Lowest energy at 4 flux quanta per cell in a hexagonal lattice with plane group p3

A spinless charge in the infinite plane has H = (−i∇ − A)² + V, with

V = −0.1 C₁ + 0.05 C₂ + 0.05 C₃ − 0.05 C₄
C₁ = cos x + cos y + cos(x − y)
C₂ = sin x − sin y − sin(x − y)
C₃ = sin(2x − y) − sin(x − 2y) − sin(x + y)
C₄ = cos 2x + cos 2y + cos(2x − 2y)

The coordinates are the phases bᵢ·r of the cell's reciprocal basis, so ∇² = ∂x² + ∂x∂y + ∂y², with energies in units of ħ²b₁²/2m. Reciprocal vectors G = (h, j) have integer entries, and |G|² = h² + hj + j². Lengths are in units of 1/b₁. The field B = curl A is uniform, and B times the cell's area is 2π × 4. Bound the bottom E₀ of the spectrum.

Bounds are rounded outwards (lower ones down, upper ones up) unless marked ≈, and the factors exp(−X/2) and √(1 − exp(−X)) below are rounded up. Percentages come from the printed numbers.

The cell's area is 4π²/√0.75, so B ≈ 0.5513289, and without V the Landau levels are (2n + 1)B. Term by term V ≥ −(0.1×3 + 0.05×3 + 0.05×3 + 0.05×3) = −0.75, and subdividing the cell proves V ≥ v = −0.451. Hence E₀ ≥ B + v ≥ 0.100. By the diamagnetic inequality, E₀ is also at least its value with no field, which plane waves put above −0.022. To mix the two, let K = (−i∇ − A)² ≥ B and write H = 0.8K + (0.2K + V). The bracket is at least the bottom of −0.2∇² + V, which plane waves put above −0.119. So E₀ ≥ 0.8B − 0.119 ≥ 0.322, better than either.

Let P project on the lowest Landau level. It turns a wave exp(iG·r) into exp(−X/2) times a unitary, with X = |G|²/2B. These are the waves of V and V²:

wave | G² | sum of coefficients' sizes ≤ | X | exp(−X/2) ≤
C₁ | 1 | 3 | 0.907 | 0.636
C₂ | 1 | 3 | 0.907 | 0.636
C₃ | 3 | 3 | 2.72 | 0.257
C₄ | 4 | 3 | 3.628 | 0.164
C₅ = cos(2x − y) + cos(x − 2y) + cos(x + y) | 3 | 3 | 2.72 | 0.257
C₆ = sin 2x − sin 2y − sin(2x − 2y) | 4 | 3 | 3.628 | 0.164
C₇ = cos(3x − y) + cos(2x − 3y) + cos(x + 2y) | 7 | 3 | 6.35 | 0.042
C₉ = cos(3x − 2y) + cos(2x + y) + cos(x − 3y) | 7 | 3 | 6.35 | 0.042
C₁₀ = sin(3x − 2y) − sin(2x + y) − sin(x − 3y) | 7 | 3 | 6.35 | 0.042
C₁₁ = cos 3x + cos 3y + cos(3x − 3y) | 9 | 3 | 8.16 | 0.017
C₁₂ = sin 3x − sin 3y − sin(3x − 3y) | 9 | 3 | 8.16 | 0.017
C₁₃ = cos(4x − 2y) + cos(2x − 4y) + cos(2x + 2y) | 12 | 3 | 10.9 | 0.005
C₁₄ = sin(4x − y) − sin(3x − 4y) − sin(x + 3y) | 13 | 3 | 11.8 | 0.003
C₁₅ = sin(4x − 3y) − sin(3x + y) − sin(x − 4y) | 13 | 3 | 11.8 | 0.003
C₁₆ = cos 4x + cos 4y + cos(4x − 4y) | 16 | 3 | 14.5 | 0.001

So ‖PVP‖ ≤ 0.3×0.636 + 0.15×0.636 + 0.15×0.257 + 0.15×0.164 = 0.34935. Each wave leaks out of the level with amplitude √(1 − exp(−X)), so the squared coupling to higher levels is at most (0.3×0.773 + 0.15×0.773 + 0.15×0.967 + 0.15×0.987)² ≤ 0.4109. It's also at most ‖PV²P‖, and
V² = 0.02625 + 0.0125 C₁ + 0.0125 C₂ + 0.00625 C₄ + 0.02 C₅ − 0.005 C₆ + 0.0025 C₇ + 0.0075 C₉ − 0.005 C₁₀ + 0.0075 C₁₁ − 0.0025 C₁₂ + 0.00125 C₁₃ − 0.0025 C₁₄ − 0.0025 C₁₅ + 0.00125 C₁₆
makes that at most 0.02625 + 0.0375×0.636 + 0.0375×0.636 + 0.01875×0.164 + 0.06×0.257 + 0.015×0.164 + 0.0075×0.042 + 0.0225×0.042 + 0.015×0.042 + 0.0225×0.017 + 0.0075×0.017 + 0.00375×0.005 + 0.0075×0.003 + 0.0075×0.003 + 0.00375×0.001 ≤ 0.0974. The two blocks of H are at least B − 0.34935 ≥ 0.2019 and 3B + v ≥ 1.2029. The 2×2 matrix with that diagonal and squared coupling 0.0974 gives E₀ ≥ 0.112, which is no improvement. From above, the level's Gaussian state damps each wave by exp(−X). Centred at (0, 0)π, where C₁ ≈ 3.00, C₂ ≈ 0, C₃ ≈ 0 and C₄ ≈ 3.00, it gives E₀ ≤ 0.427.

The unitaries for (1, 0) and (0, 1) commute up to exp(±2πi × 1/4), so they reduce to 4×4 clock and shift matrices, times phases exp(iθ₁) and exp(iθ₂). Now let P keep N levels. At each θ, Ritz's method gives an upper bound. Any E < (2N + 1)B + v is a lower one if no eigenvalue falls below it on subtracting [PV²P − (PVP)²]/[(2N + 1)B + v − E] (Schur). The best state's energy is stationary in θ, so a grid of half-spacing δ misses it by at most ½Σ|V(G)|(|h| + |j|)²δ² ≈ 1.49δ², an allowance that the lower bounds include.

N | (2N + 1)B + v | E₀ ≥ | E₀ ≤ | width/(B − E₀) | allowance for θ | time
1 | 1.20 | 0.385 | 0.420 | 24% | 0.00031 | 1.4 s
2 | 2.31 | 0.4003 | 0.4084 | 5.5% | 3.5×10⁻⁵ | 2.5 s
4 | 4.51 | 0.40304 | 0.40401 | 0.66% | 3.5×10⁻⁵ | 2.6 s
8 | 8.92 | 0.403266 | 0.403320 | 0.036% | 3.5×10⁻⁵ | 4.4 s
20 | 22.15 | 0.403269 | 0.403305 | 0.024% | 3.5×10⁻⁵ | 17 s

So 0.403269 ≤ E₀ ≤ 0.403305, and the lattice lowers the energy by between 0.148023 and 0.148060. The lowest level's upper bound alone finds 89% of the proved 0.148023. At other fields:

flux quanta | B | E₀ | B − E₀
0 | 0 | [−0.022, −0.021] | [0.021, 0.022]
2 | 0.2757 | [0.182, 0.183] | [0.092, 0.094]
4 | 0.5513289 | [0.403269, 0.403305] | [0.148023, 0.148060]
8 | 1.1027 | [0.875, 0.877] | [0.225, 0.228]